Bounds along a uniform stretch of BeHeH⁵⁺ (isosceles triangle with apex angle 120°)

Two electrons move in the continuum around fixed nuclei: He and H are each a distance R from Be, at an angle of 120°. In atomic units Ĥ = h₁ + h₂ + 1/r₁₂ + 13.1547…/R, with h = −∇²/2 − 2/r_He − 4/r_Be − 1/r_H, and the last term of Ĥ is the Coulomb energy among the centres. The point group is Cs, with He at (0.80, 0, 0)R, Be at (−0.19, −0.16, 0)R and H at (−0.82, 0.62, 0)R. Enclose the lowest singlet and triplet at R = 0.6, 1 and 2, and the two-electron levels between those sizes.

Bounds are rounded outwards (lower ones down, upper ones up), with a²L rounded down and the tangents' coefficients up. Gaps come from the printed numbers.

Certified lower bounds on the lowest few levels of h are:

R | 1a′ | 2a′ | 3a′ | 1a″
0.6 | −13.064 | −6.630 | −5.428 | −5.027
1 | −11.038 | −6.030 | −4.780 | −4.349
2 | −9.557 | −4.449 | −3.600 | −3.403

The electrons' repulsion is positive, so filling those levels gives a lower bound, called bare. Bazley's bound restores part of the repulsion, by the Cauchy–Schwarz inequality 1/r₁₂ ≥ (Q r₁₂ Q)⁻¹ on a set Q of orbital pairs. Correlated Gaussians give the upper bound. If that lies below Bazley's bound ρ on the next level of the same symmetry (or a later one, if several are treated together), their residual, weighted by the inverse kinetic energy, gives a third lower bound (Temple and Lehmann). The lowest singlet has no node and so is totally symmetric, while for other spins the lower bounds are taken over every symmetry and Gaussians are tried in the likeliest. The leading configurations' weights are uncertified. These first tables omit the Coulomb energy among the centres, and give in brackets the gap to the upper bound as a share of the trial function's mean electron repulsion W.

R | lowest singlet found | W | bare | Bazley | ρ | best enclosure
0.6 | ¹A′ (1a′)² 98% | 2.276 | −26.128 | −23.869 (6.7%) | −18.119 | [−23.7175557, −23.7175216] (0.0015%)
1 | ¹A′ (1a′)² 98% | 2.157 | −22.076 | −19.954 (9.1%) | −15.901 | [−19.7567513, −19.7567246] (0.0012%)
2 | ¹A′ (1a′)² 98% | 2.188 | −19.114 | −16.976 (14%) | −13.402 | [−16.6615582, −16.6615295] (0.0013%)

R | lowest triplet found | W | bare | Bazley | ρ | best enclosure
0.6 | ³A′ 1a′ 2a′ over 99% | 1.216 | −19.694 | −18.461 (1.5%) | −17.359 | [−18.443889, −18.442908] (0.081%)
1 | ³A′ 1a′ 2a′ over 99% | 0.967 | −17.068 | −16.088 (1.7%) | −14.848 | [−16.071728, −16.071331] (0.041%)
2 | ³A′ 1a′ 2a′ 98% | 0.563 | −14.006 | −13.421 (11%) | −12.384 | [−13.357916, −13.357748] (0.030%)

R | triplet − singlet with Bazley's bounds | with the best
0.6 | [5.2565216, 5.426092] | [5.2736326, 5.2746477]
1 | [3.6687246, 3.882669] | [3.6849966, 3.6854203]
2 | [3.2405295, 3.618252] | [3.3036135, 3.3038102]

Scaling lengths by R turns R²Ĥ into a kinetic energy plus R times a fixed potential, so for the total energy R²E is concave. At each size a, adding the centres' unrounded energy gives totals L ≤ E ≤ U. Chords of a²L bound R²E from below, and the trial function, of kinetic energy T, gives the tangent a²T + a(U − T)R from above. U is raised by 0.0001, which covers the rounding of T for R ≥ a/2.

a | singlet [L, U] | T | a²L | tangent | halfway to the next size
0.6 | [−1.7931, −1.7929] | 14.6182 | −0.6456 | 5.2626 − 9.8466R | E(0.8) ∈ [−5.7, −4.0]
1 | [−6.6021, −6.6019] | 13.4902 | −6.6021 | 13.4902 − 20.0921R | E(1.5) ∈ [−10.5, −7.3]
2 | [−10.0843, −10.0840] | 13.6344 | −40.3372 | 54.5376 − 47.4368R | —

a | triplet [L, U] | T | a²L | tangent | halfway to the next size
0.6 | [3.4806, 3.4817] | 13.5220 | 1.2530 | 4.8680 − 6.0241R | E(0.8) ∈ [−1.4, 0.1]
1 | [−2.9171, −2.9165] | 11.7031 | −2.9171 | 11.7031 − 14.6196R | E(1.5) ∈ [−6.7, −4.5]
2 | [−6.7806, −6.7802] | 10.0508 | −27.1224 | 40.2032 − 33.6620R | —